36 electrons in a three-dimensional parabolic dot

N = 36 electrons have H = Σ½(pᵢ² + rᵢ²) + ΣV(rᵢⱼ) on ℝ³, in oscillator units, with V = 0.5/r for each of 630 pair distances r. This is Hooke's atom with ω = 4 in atomic units. E is the ground-state energy.

Bounds are rounded outwards (lower ones down, upper ones up), and the constants in the tangent and Onsager bounds in the safe direction. Gaps come from the printed numbers.

Filling shells gives 2 × 1.5 + 6 × 2.5 + 12 × 3.5 + 16 × 4.5 = 132 for V = 0, of which 130.5 is internal. Keeping fractions x of the internal kinetic energy and y of the trap leaves 130.5√(xy).

Tangent: convexity in r² gives 1/r ≥ 3/(2 × 3.25) − r²/(2 × 3.25³). Over 630 pairs that uses 36 × 0.5/3.25³ ≤ 0.52436 of the trap, so E ≥ 1.5 + 130.5√0.47564 + 472.5/3.25, at least 236.88.

Pairs: give them 0.1 of the kinetic energy and 0.57 of the trap, as 0.2p²/36 + 0.57r²/72 + 0.5/r each. Its levels are certified to be at least 0.2488 if even and 0.2500 if odd, and the Young diagram [2¹⁸] allows the most even pairs, (630 − 288)/2 = 171. So E ≥ 1.5 + 130.5√(0.9 × 0.43) + 171 × 0.2488 + 459 × 0.2500 ≥ 239.97. Giving them everything, as Hall and Post do, yields 220.69.

Onsager: centre a countercharge 36 on the centre of mass, ρ = 0, filling a ball of radius 3.15. Its potential is at least 54(1 − ρ²/29.7675)/3.15, and its self-energy is 777.6/3.15. Spreading each electron in a ball of radius 3.15/∛36 costs at most 0.9∛36/3.15. As field energy is positive, ΣV + 0.57590 × ½Σρᵢ² ≥ 0.5 × (370.285 − 33.963) up to rounding, so E ≥ 1.5 + 130.5√0.42410 + 168.161, at least 254.64.

From above, average the C(20, 16) determinants of least quanta at internal frequency Ω. By relative quanta q, with 1/r in units of √(Ω/2π):
q | pairs | ⟨1/r⟩ | product
0 | 7167/152 | 2 | 94.303
1 | 4149/19 | 4/3 | 291.158
2 | 5859/76 | 7/6 | 89.941
3 | 3525/19 | 1 | 185.526
4 | 6075/152 | 11/12 | 36.637
5 | 1071/19 | 5/6 | 46.974
6 | 105/19 | 25/32 | 4.317
The sum is 748.856, so the energy is 1.5 + 65.25(Ω + 1/Ω) + 149.375√Ω, and Ω = 0.64 gives E ≤ 264.72.

Relative to the shift 264.72 − 132, the gaps are 21% for the tangent, 19% for pairs and 7.6% for Onsager, so 254.64 ≤ E ≤ 264.72.

For other N:
N | free | tangent point | tangent bound | radius | Onsager | Ω | upper
18 | 53 | 2.8 | 82.04 | 2.75 | 85.58 | 0.72 | 89.76
35 | 127.5 | 3.25 | 227.02 | 3.15 | 243.73 | 0.65 | 253.46
37 | 136.5 | 3.3 | 246.90 | 3.2 | 265.75 | 0.64 | 276.14
72 | 328 | 3.85 | 697.79 | 3.75 | 771.56 | 0.55 | 795.10